The 4sσ level of ClC²²⁺ at R = 0.8 bohr

An electron in ℝ³ has H = −½Δ − 17/r_A − 6/r_B in atomic units, with A and B fixed 0.8 apart. In ξ = (r_A+r_B)/0.8 and η = (r_B−r_A)/0.8, 4sσ has axial angular momentum m = 0, 3 nodes in ξ and no node in η. We enclose the 4sσ eigenvalue E.

Bounds are rounded outwards (lower ones down, upper ones up). Gaps and percentages come from the printed numbers, unless stated otherwise.

At R = 0 the level is the 4s state of charge 23, at −529/32. At large R, 4sσ becomes A's n = 4 parabolic state with n₁ = 3, n₂ = 0, at −289/32.

With E = −(25/8)p², 2r_Ar_B(H−E) splits into
X = −∂(ξ²−1)∂ + p²(ξ²−1) − 18.4ξ on ξ > 1 and Y = −∂(1−η²)∂ + p²(1−η²) − 8.8η on |η| < 1.
Let α be X's fourth eigenvalue, and β Y's lowest. Both grow with p, and they cancel at the p of 4sσ. So any p and λ with α ≥ λ ≥ −β prove E ≥ −(25/8)p², and the reverse inequalities prove the reverse.

For a lower bound take p = 2.01 and λ = 4.2, and put ν = 18.4/2p = 920/201 and x = 4.02(ξ−1). Expand in Laguerre functions, f = e^(−x/2) Σ cₖLₖ(x). X is the diagonal 8.04(k+1/2) − ν(ν−1) − 18.4, plus D†D with D = x d/dx + x/2 − 719/201. D†D is a sum of squares that link neighbouring k. Dropping the squares that reach k ≥ 5 can only lower X − 4.2. It leaves a diagonal tail ≥ 5.24 and this form, exact in the proof and rounded here:
−34.95c₀² − 26.91c₁² − 18.87c₂² − 10.83c₃² − 2.793c₄² + (3.577c₀ + c₁)² + (2.577c₁ + 2c₂)² + (1.577c₂ + 3c₃)² + (0.5771c₃ + 4c₄)².
Gaussian elimination, here and below on the exact form, gives the pivots −22.2 (c₀), −18.7 (c₁), −11.0 (c₂), 0.542 (c₃), 3.37 (c₄). Each negative one counts an eigenvalue under λ, and with 3 negative pivots, α ≥ 4.2.

On series Σ (2l+1)uₗPₗ(η) of Legendre polynomials, Y + 4.2 has the form Σ [(2l+1)(l²+l−4.6)uₗ² + 8.8(l+1)(uₗ−uₗ₊₁)² + 4.0401(l+1)(l+2)(uₗ−uₗ₊₂)²/(2l+3)]. Dropping the squares that reach l ≥ 4 leaves a tail ≥ 15.4 and this symmetric 4×4 band matrix:
l | diagonal | to l+1 | to l+2 | pivot
0 | 6.893 | −8.8 | −2.693 | 6.89
1 | 23.45 | −17.6 | −4.848 | 12.2
2 | 53.69 | −26.4 | – | 16.4
3 | 83.05 | – | – | 7.50
With no negative pivot, β ≥ −4.2 and E ≥ −(25/8)(2.01)² ≥ −12.63.

For an upper bound keep every square, but set the coefficients with k ≥ 5 or l ≥ 4 to zero, which can only raise α and β. At p = 1.98, λ = 3.6 and ν = 460/99, X − 3.6 gives
−34.98c₀² − 27.06c₁² − 19.14c₂² − 11.22c₃² − 3.303c₄² + (3.646c₀ + c₁)² + (2.646c₁ + 2c₂)² + (1.646c₂ + 3c₃)² + (0.6465c₃ + 4c₄)² + (−0.3535c₄)²,
with pivots −21.7 (c₀), −18.4 (c₁), −10.9 (c₂), 0.430 (c₃), −2.72 (c₄), so α < 3.6. Y + 3.6 gives Σ [(2l+1)(l²+l−5.2)uₗ² + 8.8(l+1)(uₗ−uₗ₊₁)² + 3.9204(l+1)(l+2)(uₗ−uₗ₊₂)²/(2l+3)], which is about −5.0 at (u₀, u₁, u₂, u₃) = (8, 5, 2, 1). So β < −3.6 and E < −12.25.

Keeping N Laguerre and L Legendre terms, and tuning p, gives these bounds on E. The spreads are the distances between the two bounds on α, and on β, at the true p.
N | L | α spread | β spread | lower | upper | gap/(−E) | time
0 | 0 | – | – | −21.0 | none | – | 6 ms
5 | 2 | 0.004 | 5 | −14.2 | −11.6 | 21% | 7 ms
5 | 4 | 0.004 | 0.4 | −12.55 | −12.35 | 1.6% | 6 ms
5 | 6 | 0.004 | 0.003 | −12.3734 | −12.3701 | 0.027% | 7 ms
6 | 8 | 0.0002 | 4×10⁻⁶ | −12.371785 | −12.371687 | 0.00079% | 6 ms
8 | 8 | 2×10⁻⁶ | 4×10⁻⁶ | −12.3717560 | −12.3717532 | 2.3×10⁻⁵% | 9 ms
10 | 10 | 3×10⁻⁸ | 2×10⁻⁹ | −12.371753732 | −12.371753717 | 1.2×10⁻⁷% | 7 ms
The first row, with no squares, solves 14p + 9.2/p − 84.64/p² = 27.2. With long cuts but one whole group of squares omitted, the bound is −17.4 without D†D (41% too low), −13.6 without 8.8(1−η) (9.9% too low) and −13.03 without p²(1−η²) (5.3% too low).

Uncertified, the eigenfunctions of X and Y for 4sσ have ⟨ξ⟩ = 2.403, ⟨ξ²⟩ = 7.622, ⟨η⟩ = 0.809 and ⟨η²⟩ = 0.689. So ⟨1/r_A⟩ = (5/2)(2.403 + 0.809)/(7.622 − 0.689) = 1.16, ⟨1/r_B⟩ = (5/2)(2.403 − 0.809)/(7.622 − 0.689) = 0.575. Their unrounded values give ⟨−½Δ⟩ = 10.8 and, by the virial theorem, dE/dR = 2.0.

Going through the united atom's n = 4 shell, cuts that reach a gap of 0.01% before rounding give:
level | ξ, η nodes | p | N | L | E
4sσ | 3, 0 | 2.0 | 6 | 7 | [−12.372, −12.371]
4pσ | 2, 1 | 2.1 | 5 | 8 | [−13.719, −13.718]
4pπ | 2, 0 | 2.0 | 4 | 6 | [−12.895, −12.894]
4dσ | 1, 2 | 2.4 | 4 | 8 | [−17.997, −17.996]
4dπ | 1, 1 | 2.2 | 4 | 7 | [−14.816, −14.814]
4dδ | 1, 0 | 2.1 | 4 | 6 | [−13.577, −13.576]
4fσ | 0, 3 | 2.7 | 3 | 9 | [−22.104, −22.102]
4fπ | 0, 2 | 2.4 | 3 | 8 | [−17.841, −17.840]
4fδ | 0, 1 | 2.2 | 3 | 7 | [−15.573, −15.572]
4fφ | 0, 0 | 2.1 | 3 | 5 | [−14.313, −14.311]
This proves 4fσ < 4dσ < 4fπ < 4fδ < 4dπ < 4fφ < 4pσ < 4dδ < 4pπ < 4sσ.